Ground-state energy of soft matter in 7 dimensions with the contact repulsion max(0, 1 − r/2.3)³

Identical classical particles lie in 7 dimensions at mean density 1, with the pair energy v(r) = max(0, 1 − r/2.3)³. They may coincide. Bound e₀, the infimum of the energy per particle e over all periodic configurations, with any cell and any number of particles in it.

Bounds are rounded outwards (lower ones down, upper ones up). Unless stated otherwise, gaps come from the printed bounds.

Poisson summation gives, for any smooth and rapidly falling radial h,
e = [ĥ(0) − h(0)]/2 + ½ Σ n (v − h)(r) + ½ Σ m ĥ(k),
where n is the mean number of partners at distance r, m ≥ 0 is the Bragg intensity at |k| > 0 (1 for each reciprocal vector of a lattice), and transforms use exp(−2πik·x). The first term is Cohn and Kumar's bound if h ≤ v and ĥ ≥ 0. Numerically v̂(0) = 13.4058, and v̂ dips to −1.6×10⁻⁵ at k = 1.81, so h = v isn't allowed.

The best trial crystal from a wider scan, and four of its rivals, with each pair on a site costing v(0) = 1. Both v and e use the unrounded r, and e covers all shells, with the tail bounded.
crystal | per site | first three r (n) on other sites | v(r) | e, at most
E₇* | 1 | 1.287 (56), 1.486 (126), 1.966 (576) | 0.0855, 0.0443, 0.00307 | 6.3123
D₇* | 1 | 1.104 (14), 1.461 (128), 1.561 (84) | 0.141, 0.0486, 0.0331 | 6.3312
D₇⁺ | 1 | 1.323 (64), 1.414 (84), 1.936 (448) | 0.0767, 0.0571, 0.00395 | 6.3740
E₇ | 2 | 1.486 (252), 2.102 (1512), 2.574 (4144) | 0.0443, 0.000643, 0 | 6.572
D₇ | 2 | 1.414 (168), 2 (1148), 2.449 (2576) | 0.0571, 0.00222, 0 | 6.573

A certificate of degree 3. With x = 0.5πr² and y = πk²/0.5, the transform takes x, x², x³ times e⁻ˣ to 3.5 − y, 15.75 − 9y + y², 86.625 − 74.25y + 16.5y² − y³ times 0.5^(−7/2) e⁻ʸ. So
h = (0.6421 − 0.0494x + 0.1463x² − 0.02007x³) e⁻ˣ has
ĥ = 0.5^(−7/2) (1.03486125 + 0.2228975y − 0.184855y² + 0.02007y³) e⁻ʸ.
Interval arithmetic proves h ≤ v and ĥ ≥ 0. It's nearly tight at r = 1.27 (v = 0.08981, h = 0.08967), r = 2.09 (v = 0.0007612, h = 0.0007412) and k = 0.93 (ĥ = 0.00039). With ĥ(0) = 11.708 it gives e₀ ≥ 5.53.

Higher degrees, verified in the same way, with the best of five widths. Gaps are relative to the correlation energy, 0.3906, by which the upper bound undercuts the 6.7029 of uncorrelated particles. The shells (uncertified) are the first with a weight over 0.001 in the relaxed optimum, the cheapest n, m ≥ 0 that obey Poisson's formula to that degree. No configuration need have them.
degree | x/πr² | r (n) | k (m) | lower bound | gap | seconds (for that width)
3 | 0.5 | 1.271 (102), 2.087 (2494) | 0.935 (9.38) | 5.566 | 191% | 0.04
7 | 1 | 0.162 (0.44), 1.196 (35.6), 1.546 (209) | 0.915 (6.25), 1.375 (174) | 6.052 | 67% | 0.04
15 | 1 | 1.316 (97.1), 1.698 (235), 2.122 (1585) | 0.913 (0.41), 1.344 (119) | 6.2631 | 13% | 0.07
27 | 0.8 | 1.315 (96.8), 1.7 (234), 2.113 (1485) | 0.913 (0.47), 1.345 (118) | 6.2793 | 8.4% | 0.1
41 | 1 | 1.315 (96.9), 1.7 (234), 2.112 (1483) | 0.913 (0.47), 1.345 (118) | 6.2798 | 8.3% | 0.3
So 6.2798 ≤ e₀ ≤ 6.3123.

The gap, from unrounded values, shell by shell in the best trial state:
shell | n or m | share of gap
r = 1.287 | 56 | 0.5%
r = 1.486 | 126 | 5.2%
r = 1.966 | 576 | 16.4%
k = 1.346 | 126 | under 0.1%
k = 1.903 | 756 | 36.4%
k = 2.331 | 2072 | 17.0%
Farther shells supply 24.5%.

The last h also proves e₀ ≥ 6.63919ρ − 0.35939 at every density ρ.